A renormalized lower bound for the domain-wall-conserving Ising chain

Each site n ∈ ℤ has a spin ½, with Pauli matrices Xₙ, Yₙ, Zₙ, and

H = Σₙ [−Zₙ + XₙZₙ₊₁Xₙ₊₂ − 0.75 XₙXₙ₊₁ − 0.5 Xₙ].

Bound the ground-state energy per site, e, by consistent marginals that a matrix-product tensor compresses.

Bounds are rounded outwards (lower ones down, upper ones up). Gaps come from the printed numbers.

Take the matrix-product state with A(↑) = [[7, 5], [−5, 7]] and A(↓) = [[7, −1], [1, −5]]. On the entries 11, 12, 22 of a symmetric M, its transfer map M → ΣAMAᵀ is [[98, 56, 26], [−28, −12, 40], [26, −80, 74]], with leading eigenvalue 114.60. Contracting with the left and right fixed points [[0.601, 0.007], [0.007, 0.399]] and [[0.601, −0.007], [−0.007, 0.399]] (shown rounded) gives ⟨Zₙ⟩ = 0.2507, ⟨XₙZₙ₊₁Xₙ₊₂⟩ = −0.7194, ⟨XₙXₙ₊₁⟩ = 0.3489 and ⟨Xₙ⟩ = 0.3130, so e ≤ −1.3882. Bond dimension χ = 48 gives e ≤ −1.4242. The best product state found has −1.2500, which puts the correlation energy at about 0.1742. Gaps to −1.4242, in brackets below, are fractions of that.

Minimizing the energy over density matrices of a window whose left and right marginals agree gives e ≥ −1.622 on 3 sites (114%), −1.487 on 4 (36%), −1.484 on 5 (34%), −1.468 on 6 (25%) and −1.445 on 7 (12%), the last in 2 s.

Beyond six sites, keep only ω = (1⊗W⊗1)ρ(1⊗W⊗1)ᵀ, of side 4χ², where W sends the inner spins to the product of their matrices: ↑↑ → [[24, 70], [−70, 24]], ↑↓ → [[54, −32], [−28, −30]], ↓↑ → [[54, 28], [32, −30]], ↓↓ → [[48, −2], [2, 24]], and so on. If R and L multiply in one more spin's matrix on the right and on the left, the next length's ω′ ⪰ 0 has tr_right ω′ = (1⊗R)ω(1⊗R)ᵀ and tr_left ω′ = (L⊗1)ω(L⊗1)ᵀ. The true state meets all these conditions whatever the tensor, so each entry below is a lower bound on e. A column ends when it stalls, closes the gap or reaches a preset length.

sites | side of ρ | the tensor above | a χ = 3 tensor with energy −1.405 | a χ = 4 tensor with energy −1.4197
8 | 256 | −1.443 (11%), 0.2 s | −1.440 (9.1%), 0.5 s | −1.440 (9.1%), 3 s
12 | 4096 | −1.437 (7.3%), 0.2 s | −1.435 (6.2%), 1 s | −1.435 (6.2%), 9 s
16 | 65536 | −1.436 (6.8%), 0.3 s | −1.4307 (3.7%), 2 s | −1.4292 (2.9%), 16 s
24 | 2²⁴ | −1.436 (6.8%), 0.5 s | −1.4294 (3.0%), 3 s | −1.4272 (1.7%), 30 s
32 | 2³² | −1.436 (6.8%), 0.6 s | −1.4291 (2.8%), 4 s | not run

Compression leaves a gap of 0.0030 at best in this table, 6.9 times smaller than the 0.0208 of seven full sites. A random χ = 2 tensor gives −1.459 (20%) on 12 sites. Altogether −1.4272 ≤ e ≤ −1.4242. The lower bound comes from the table's entry for 24 sites and χ = 4, and the upper from the state with χ = 48, by separate certificates that are not printed.

uncertified mean | optimum on 24 sites, χ = 4 | a trial state of large χ
Zₙ | 0.5252 | 0.5274
XₙZₙ₊₁Xₙ₊₂ | −0.5230 | −0.5179
XₙXₙ₊₁ | 0.3324 | 0.3316
Xₙ | 0.2593 | 0.2606